Consistent marginals for a spin-(½, 1) Heisenberg strip with two sites, two hexagons and one octagon per cell

Each cell n ∈ ℤ has spins aₙ and bₙ of lengths ½ and 1 (ħ = 1), and

H = Σₙ [aₙ·bₙ + aₙ·bₙ₊₁ + bₙ·aₙ₊₂].

Bound the ground-state energy per cell, e, by requiring a cluster's density matrix to look translation invariant.

Gaps and percentages come from the printed, rounded numbers, unless stated otherwise.

On the consecutive sites b₁, a₂, b₂, a₃, b₃, a₄, b₄ (written b₁…b₄), sharing each term equally among its copies gives

K = (1/3) (a₂·b₂ + a₃·b₃ + a₄·b₄) + (1/2) (a₂·b₃ + a₃·b₄ + b₁·a₃ + b₂·a₄),

whose translates add up to H. The lowest sectors of K begin at −1.728 for total spin ½ (30 multiplets), −1.932 for 3/2 (42) and −2.1224 for 5/2 (34). So e ≥ −2.123 (bounds are verified and rounded outwards). Averaged over translations, the true state has the same reduced density matrix (marginal) on b₁…b₃ and b₂…b₄, and minimizing ⟨K⟩ under that condition raises the bound to −1.973. To see what matters, each row below requires one more operator to have the same mean on all its copies in the cluster. Each was picked for its gain and simplicity, from up to 13 tried at that step.

operator | copies' means in the previous optimal density matrix | e ≥ | part of the full gain so far | lost if only this row is dropped (from unrounded values)
{bₙ·bₙ₊₂, bₙ₊₂·aₙ₊₂} (anticommutator) | −1.19, −1.42 | −2.101 | 15% | under 0.1%
{aₙ₊₁·bₙ, bₙ·bₙ₊₂} (anticommutator) | −1.21, −0.94 | −2.086 | 25% | 8%
aₙ·bₙ | −0.77, −0.54, −0.61 | −2.056 | 45% | 53%
bₙ·aₙ₊₂ | −0.63, −0.78 | −2.018 | 70% | 32%
aₙ·bₙ₊₁ | −0.77, −0.63 | −1.988 | 90% | 18%
bₙ·bₙ₊₁ | 0.920, 0.956, 0.987 | −1.978 | 97% | 7%
aₙ·aₙ₊₁ | 0.193, 0.222 | −1.975 | 99% | 2%

The multipliers of these conditions add terms that cancel between translates. Rounded, they give the certificate

K′ = 0.95 a₃·b₃ + 0.05 a₄·b₄ + 0.15 a₂·b₃ + 0.85 a₃·b₄ + 0.95 b₁·a₃ + 0.05 b₂·a₄ − 0.1 {a₂·b₁, b₁·b₃} + 0.1 {a₃·b₂, b₂·b₄} − 0.1 b₁·b₂ − 0.15 b₂·b₃ + 0.25 b₃·b₄ − 0.2 a₂·a₃ + 0.2 a₃·a₄.

The multiplier of {bₙ·bₙ₊₂, bₙ₊₂·aₙ₊₂} rounds to zero. The lowest sectors of K′ begin at −1.942 for total spin 3/2, −1.9825 for 5/2 and −1.949 for 7/2. So e ≥ −1.983. The last row's −1.975 uses the multipliers before rounding, and the full −1.973 uses all the conditions, in separate certificates.

Matrix-product states of bond dimension χ give e ≤ −1.725 (χ = 2), −1.861 (χ = 4), −1.915 (χ = 8) and −1.918 (χ = 16 to 32). The best product state found has −1.500, so the correlation energy is about 0.418. The table's three lower bounds impose no condition, equal means for the terms of H, and equal marginals. The gap from the third to −1.918 is given relative to the correlation energy.

best cluster tried of each length | states | no condition | terms of H | marginals | gap | time
b₁…b₃ | 108 | −2.325 | −2.321 | −2.304 | 92% | 0.06 s
a₁…b₃ | 216 | −2.318 | −2.304 | −2.302 | 92% | 0.07 s
b₁…b₄ | 648 | −2.123 | −1.998 | −1.973 | 13% | 0.1 s
a₁…b₄ | 1296 | −2.129 | −1.997 | −1.971 | 13% | 0.3 s
b₁…b₅ | 3888 | −2.04501 | −1.981 | −1.955 | 8.9% | 4 s

Hence −1.955 ≤ e ≤ −1.918. The lower bound comes from the marginals on b₁…b₅, by a separate certificate that is not printed. On b₁…b₅, operators outside H close 41% of the gap left at −1.981.

uncertified mean | optimum on 7 spins | on 9 | trial state
aₙ·bₙ | −0.647 | −0.634 | −0.644
aₙ·bₙ₊₁ | −0.677 | −0.652 | −0.639
bₙ·aₙ₊₂ | −0.649 | −0.668 | −0.636
{bₙ·bₙ₊₂, bₙ₊₂·aₙ₊₂} | −1.263 | −1.264 | −1.197
{aₙ₊₁·bₙ, bₙ·bₙ₊₂} | −1.104 | −1.067 | −1.030
bₙ·bₙ₊₁ | 0.946 | 0.903 | 0.892
aₙ·aₙ₊₁ | 0.209 | 0.196 | 0.198

The optimum has entropy 3.07 bits on b₁…b₄ but 3.12 on b₁…b₃, a drop that no translation-invariant state can have. On b₁…b₅ the drop is 0.24 bits.